Choosing moments to bound the energy of a C₁₄H₁₄ dication with one hexagon in the Hubbard model

The neutral parent is C₁₄H₁₄, with the SMILES [CH2]C(=C)C=C(C([CH2])=C)c1ccccc1. Its 14 carbons, numbered in that order, have one π orbital each, and the 14 bonds are 1–2–3, 4–5–6–7, 9–10–11–12–13–14, 2–4, 5–9, 6–8 and 9–14. The Hamiltonian is H = −t Σ hᵢⱼ + U Σ nᵢ↑nᵢ↓, where hᵢⱼ = Σσ (c†ᵢσ cⱼσ + h.c.) hops along a bond. Here t = 1 and U = 3, so energies are in units of t.

E₀ is the lowest energy of this finite lattice model with 12 π electrons. Which of 10 families of constraints raise a lower bound on it most?

Bounds are rounded outwards (lower ones down, upper ones up), and in the table of candidates, shares between 1.5% and 2% are rounded down. Unless stated otherwise, gaps and percentages come from the printed numbers.

The Hückel levels are ±2.2945, ±1.8809, ±1.6276, ±1.1396, ±1, ±0.4997 and 0 (twice), so 12 free electrons close a shell below a gap of 0.4997, at a total of −16.88. With the interaction, the best determinant found, with Sᶻ = 1, gives E₀ ≤ −9.477, and a matrix-product state of bond dimension 200 gives E₀ ≤ −10.822. Their difference, 1.345, serves as the correlation energy.

A ground state makes the matrix ⟨A†B⟩ positive semidefinite for A, B in any list of operators, and has ⟨A†(Σnᵢ − 12)⟩ = 0, so the least ⟨H⟩ under these conditions is a lower bound. The first list has 1, cᵢσ, nᵢ, nᵢ↑nᵢ↓, cᵢ↑cᵢ↓, the spins Sᵢ and their adjoints. Averaging over spin rotations and the eight permutations of the atoms that preserve H leaves 366 unknown moments, and the bound is −16.885, which up to rounding is no better than dropping the interaction. No state has the optimal moments found. They make atom 2 empty, single and double with probabilities p₀ = 0.000, p₁ = 1.000 and p₂ = 0.000, for which Cauchy–Schwarz limits √(⟨h₁₂⟩² + ⟨h₂₃⟩² + ⟨h₂₄⟩²) to √(8p₁)(√p₀ + √p₂) = 0.00, yet they have √(1.282² + 1.282² + 0.833²) = 2.00.

At atom 2 the equations of motion are
  [c₂↑, H] = −c₁↑ − c₃↑ − c₄↑ + 3n₂↓c₂↑,
  [n₂↓c₂↑, H] = 3n₂↓c₂↑ − (n₂↓c₁↑ − S⁻₂c₁↓ + c†₁↓c₂↑c₂↓) − (n₂↓c₃↑ − S⁻₂c₃↓ + c†₃↓c₂↑c₂↓) − (n₂↓c₄↑ − S⁻₂c₄↓ + c†₄↓c₂↑c₂↓).
They suggest some of these 10 candidates, each taken together with adjoints, spin-rotated images and i ↔ j:
- Hubbard operators: nᵢ↓cᵢ↑ on the 14 atoms
- bond hops: c†ᵢσ cⱼσ′ on the 14 bonds
- bond pairs: cᵢσ cⱼσ′ on the 14 bonds
- spin-dressed electrons: Sᶻᵢcⱼ↑ + S⁻ᵢcⱼ↓ on the 14 bonds
- charge-dressed electrons: nᵢcⱼ↑ on the 14 bonds
- electron triples: cᵢ↑cᵢ↓cⱼ↑ on the 14 bonds
- assisted hops: Σσ (nᵢ,−σ − ½)c†ᵢσ cⱼσ on the 14 bonds
- distant charge dressings: nᵢcₖ↑ on the 18 pairs i, k two bonds apart
- distant hops: c†ᵢσ cₖσ′ on the 18 pairs i, k two bonds apart
- two-site density matrices: ρ ⪰ 0 on the 14 bonds

Each round tries every candidate left. The table gives the share of the remaining gap that it closes, and the best is kept. A row ends when its family is kept, and too large means over 3500 moments. Nothing tried in round 5 reaches 2%, so we stop there. Figures for sets whose bounds aren't printed use unrounded values.

candidate | round 1 | round 2 | round 3 | round 4 | round 5
Hubbard operators | 76%
bond hops | 68% | 9% | 4% | 2% | 1%
bond pairs | 32% | 0% | 0% | 1% | 0.5%
spin-dressed electrons | 0% | 52%
charge-dressed electrons | 38% | 16% | 10%
electron triples | 0% | 0% | <0.1% | 0.3% | 0.1%
assisted hops | 38% | 3% | 2% | 1.7% | too large
distant charge dressings | 0% | 9% | 3% | 7%
distant hops | 0% | <0.1% | 4% | 2% | 1.6%
two-site density matrices | 35% | 10% | 3% | 0.3% | 0.2%

round | added | moments | largest block | seconds for the kept set | E₀ ≥ | gap/correlation energy
1 | Hubbard operators | 512 | 20 | 0.3 | −12.282 | 109%
2 | spin-dressed electrons | 994 | 38 | 0.8 | −11.524 | 52%
3 | charge-dressed electrons | 1729 | 56 | 4.5 | −11.454 | 47%
4 | distant charge dressings | 2946 | 78 | 16 | −11.409 | 44%

The spin-dressed electrons work together with the Hubbard operators: they raise the bound by under 0.001 in round 1, but by 0.758 in round 2. Once the Hubbard operators are in, the gain from bond hops falls from 4.096 to 0.128. Leaving one family out of the final set multiplies its gap by 2.9 (Hubbard operators), 1.92 (spin-dressed electrons), 1.16 (charge-dressed electrons) and 1.08 (distant charge dressings).

Here are some uncertified moments of the optima found, beside the symmetry-averaged trial state's. Spin correlations are left out where the energy needn't fix them yet.

moment | round 1 | round 2 | round 4 | trial state
⟨n₁⟩ | 0.910 | 0.849 | 0.840 | 0.943
⟨n₂⟩ | 0.829 | 0.832 | 0.839 | 0.921
⟨n₄⟩ | 0.831 | 0.822 | 0.830 | 0.820
⟨n₅⟩ | 0.816 | 0.831 | 0.837 | 0.827
⟨n₆⟩ | 0.827 | 0.835 | 0.837 | 0.790
⟨n₁↑n₁↓⟩ | 0.027 | 0.034 | 0.033 | 0.054
⟨n₂↑n₂↓⟩ | 0.102 | 0.101 | 0.106 | 0.131
⟨n₄↑n₄↓⟩ | 0.043 | 0.060 | 0.063 | 0.080
⟨n₅↑n₅↓⟩ | 0.065 | 0.088 | 0.092 | 0.104
⟨n₆↑n₆↓⟩ | 0.099 | 0.102 | 0.106 | 0.101
⟨h₁₂⟩ | 1.126 | 1.083 | 1.077 | 1.007
⟨h₂₄⟩ | 0.875 | 0.897 | 0.889 | 0.957
⟨h₄₅⟩ | 1.125 | 1.086 | 1.099 | 1.075
⟨h₅₆⟩ | 0.751 | 0.782 | 0.786 | 0.699
⟨h₅₉⟩ | 0.858 | 0.932 | 0.926 | 0.986
⟨S₁·S₂⟩ | – | −0.237 | −0.220 | −0.237
⟨S₂·S₄⟩ | – | −0.155 | −0.137 | −0.161
⟨S₄·S₅⟩ | – | −0.211 | −0.216 | −0.183
⟨S₅·S₆⟩ | – | −0.109 | −0.094 | −0.067

The mean occupations per one-electron orbital, each rounded on its own, are:

level | round 1 | round 2 | round 4 | trial state
−2.2945 | 1.925 | 1.934 | 1.918 | 1.920
−1.8809 | 1.885 | 1.904 | 1.893 | 1.894
−1.6276 | 1.859 | 1.845 | 1.837 | 1.851
−1.1396 | 1.657 | 1.723 | 1.738 | 1.783
−1.0000 | 1.550 | 1.676 | 1.687 | 1.848
−0.4997 | 1.140 | 1.074 | 1.116 | 1.000
0.0000 | 0.801 | 0.665 | 0.654 | 0.567
0.4997 | 0.208 | 0.135 | 0.132 | 0.125
1.0000 | 0.078 | 0.110 | 0.105 | 0.134
1.1396 | 0.075 | 0.080 | 0.075 | 0.087
1.6276 | 0.015 | 0.064 | 0.065 | 0.081
1.8809 | 0.005 | 0.070 | 0.071 | 0.083
2.2945 | 0.001 | 0.054 | 0.056 | 0.059

With the multipliers checked in interval arithmetic, the families kept give −11.409 ≤ E₀ ≤ −10.822. For other values of U, here is the bracket with the first list and Hubbard operators, and the share of it that one more family closes.

U | 1 | 2 | 4 | 8 | 16
E₀ ≤ | −14.386 | −12.374 | −9.686 | −7.396 | −5.858
E₀ ≥ | −14.609 | −13.211 | −11.577 | −9.959 | −8.788
bond hops | 3% | 10% | 8% | 5% | 4%
bond pairs | 0% | 0% | 0% | 0% | 0%
spin-dressed electrons | 62% | 59% | 50% | 52% | 55%
charge-dressed electrons | 31% | 18% | 16% | 24% | 37%
electron triples | 0% | 0% | 0% | 0% | 0%
assisted hops | 0% | 1% | 7% | 26% | 52%
distant charge dressings | 24% | 11% | 8% | 8% | 9%
distant hops | 0% | 1% | 0% | 0% | 0%
two-site density matrices | 9% | 8% | 14% | 32% | 54%